Local-energy lower bounds in the ³Pᵉ sector of charges −1, −1, +3/2 with masses 1, 1, 0.5

Particles 1, 2 and 3 have charges −1, −1, +3/2 and masses 1, 1, 0.5, and move in continuous space. The first two are identical, with spin ½. With ħ = 1,
H = p₁²/2 + p₂²/2 + p₃² − 1.5/r₁ − 1.5/r₂ + 1/r₁₂,
where r₁ and r₂ are measured from particle 3 and p₃ = −p₁ − p₂.
The ³Pᵉ sector has L = 1, even parity and antisymmetry in the positions of 1 and 2. It has no s orbitals, so its continuum starts at E∞ = −0.09375, the 2p energy of the pair (1, 3), whose reduced mass is 1/3. Bound the bottom E₁ of its spectrum from below without knowing any higher level, with gaps relative to the binding energy B = E∞ − E₁.

Bounds and the final range are rounded outwards (lower ends down, upper ends up). Gaps come from the printed numbers.

Barta's inequality. Every function of the sector with L_z = 1 is A times a function of r₁, r₂, r₁₂, with wⱼ = xⱼ + iyⱼ and A = w₁z₂ − z₁w₂. Take φ = N exp(−S) with N = A, which needn't be normalizable. Writing ψ = φf gives ⟨H⟩ = ∫ |φ|² Σᵢ|∇ᵢf|²/(2mᵢ) + ⟨Hφ/φ⟩, so E₁ is at least the infimum of the local energy Hφ/φ = V + Σᵢ(ΔᵢS − |∇ᵢS|² + 2∇ᵢS·∇ᵢN/N)/(2mᵢ), as the kinetic energy annihilates N. The poles of the potential V cancel if S's slope in each distance is exactly that pair's reduced mass times its attraction, divided by 1 plus the order of N's zero where that pair meets, here (1/3) × 1.5/2 and −0.5 × 1/2. That gives S₀ = 0.25r₁ + 0.25r₂ − 0.25r₁₂ and, with θᵢ the angle at particle i,
Hφ/φ = −0.25 + 0.0625 cos θ₁ + 0.0625 cos θ₂ − 0.125 cos θ₃.
This is least on a straight line, since a stationary triangle would need all three cosines' coefficients to share a strict sign. With particle 1, 2 or 3 in the middle it is −0.375, −0.375 or 0, so E₁ ≥ −0.375. Dropping the repulsion and p₃² gives −0.5625, which is worse. From above, 154 Hylleraas terms give E₁ ≤ −0.120694, which sets the scale B ≈ 0.02694.

Cubic corrections. Take S = S₀ + P/(ℓ² + r₁² + r₂²) with ℓ = 10, where the cubic P leaves those slopes unchanged wherever two particles meet. Hφ/φ is concave in P, so the best P solves a convex problem. Its terms were dropped one at a time, always the one least missed on a sample of triangles. The table admits them in the reverse order, and gives the best bound so far:
term added | E₁ ≥ | gap/B
r₁₂² | −0.375 | 9.4
(r₁ + r₂)(r₁r₂ − r₁₂²) | −0.317 | 7.3
(r₁³ + r₂³) | −0.284 | 6.1
[r₁r₂(r₁ + r₂ − r₁₂) + r₁₂(r₁² + r₂²)/2] | −0.276 | 5.8
r₁₂³ | −0.2018 | 3.0
(r₁² + r₂²) | −0.1836 | 2.3
With all the terms, ℓ = 6 gives −0.1968, ℓ = 30 gives −0.2197 and ℓ = 60 gives −0.28.

Certificates. Clearing denominators turns Hφ/φ − E into a polynomial of degree 11, and its Bernstein coefficients are checked to be nonnegative on boxes of size and shape that cover all triangles, however large. With P's coefficients rounded, which can cost a little,
P = 1.6r₁₂² − 0.063(r₁³ + r₂³) − 0.02(r₁ + r₂)(r₁r₂ − r₁₂²) proves E₁ ≥ −0.286;
P = 1.89r₁₂² − 0.241(r₁³ + r₂³) − 0.23r₁₂³ − 0.334(r₁ + r₂)(r₁r₂ − r₁₂²) + 0.409[r₁r₂(r₁ + r₂ − r₁₂) + r₁₂(r₁² + r₂²)/2] proves E₁ ≥ −0.2022;
P = 2.14(r₁² + r₂²) + 1.58r₁₂² − 0.226(r₁³ + r₂³) − 0.155r₁₂³ − 0.238(r₁ + r₂)(r₁r₂ − r₁₂²) + 0.274[r₁r₂(r₁ + r₂ − r₁₂) + r₁₂(r₁² + r₂²)/2] proves E₁ ≥ −0.1842. On a few triangles, the local energy of S₀ compares as follows with that for the last P, whose three parts use the unrounded slopes:
r₁, r₂, r₁₂ | Hφ/φ for S₀ | S's three slopes | V | terms linear in S | quadratic term | Hφ/φ
3, 6, 9 | 0 | 0.326, 0.313, −0.0392 | −0.6389 | 0.9412 | −0.0787 | 0.2236
3, 15, 12 | −0.375 | 0.258, 0.0624, 0.0300 | −0.5167 | 0.5285 | −0.1327 | −0.1209
3, 15, 18 | 0 | 0.298, 0.105, −0.00996 | −0.5444 | 0.6270 | −0.0832 | −0.0006
6, 9, 12 | −0.121 | 0.258, 0.190, 0.0167 | −0.333 | 0.317 | −0.136 | −0.152
12, 15, 3 | −0.375 | 0.208, 0.126, −0.154 | 0.108 | −0.042 | −0.178 | −0.112
18, 24, 30 | −0.163 | 0.161, 0.0516, 0.0310 | −0.113 | 0.037 | −0.048 | −0.124

What holds the cubic bound down at ℓ = 10. The dual optimum (uncertified) is a distribution over the triangles where Hφ/φ is least, here with r₁ ≤ r₂. Each row merges nearby triangles and shows the heaviest:
weight | r₁, r₂, r₁₂
60% | 9.5, 9.5, 14.1
22% | infinitely large, as 1.00 : 1.00 : ≈ 0 (flat)
10% | 5.67, 5.67, ≈ 0 (flat)
8% | ≈ 0, 11.0, 11.0 (flat)
< 1% | all others

Higher degrees. Take S = S₀ + P/(ℓ² + r₁² + r₂²)ⁿ, with P of degree 2n + 1 and ℓ from a coarse scan:
n | coefficients | ℓ | E₁ ≥ | gap/B | seconds
1 | 6 | 10 | −0.1836 | 2.3 | 0.3
2 | 23 | 10 | −0.12813 | 0.28 | 1
3 | 55 | 10 | −0.121661 | 0.036 | 7
4 | 106 | 10 | −0.120837 | 0.0053 | 30
So −0.120837 ≤ E₁ ≤ −0.120694. The binding energy lies between 0.026944 and 0.027087.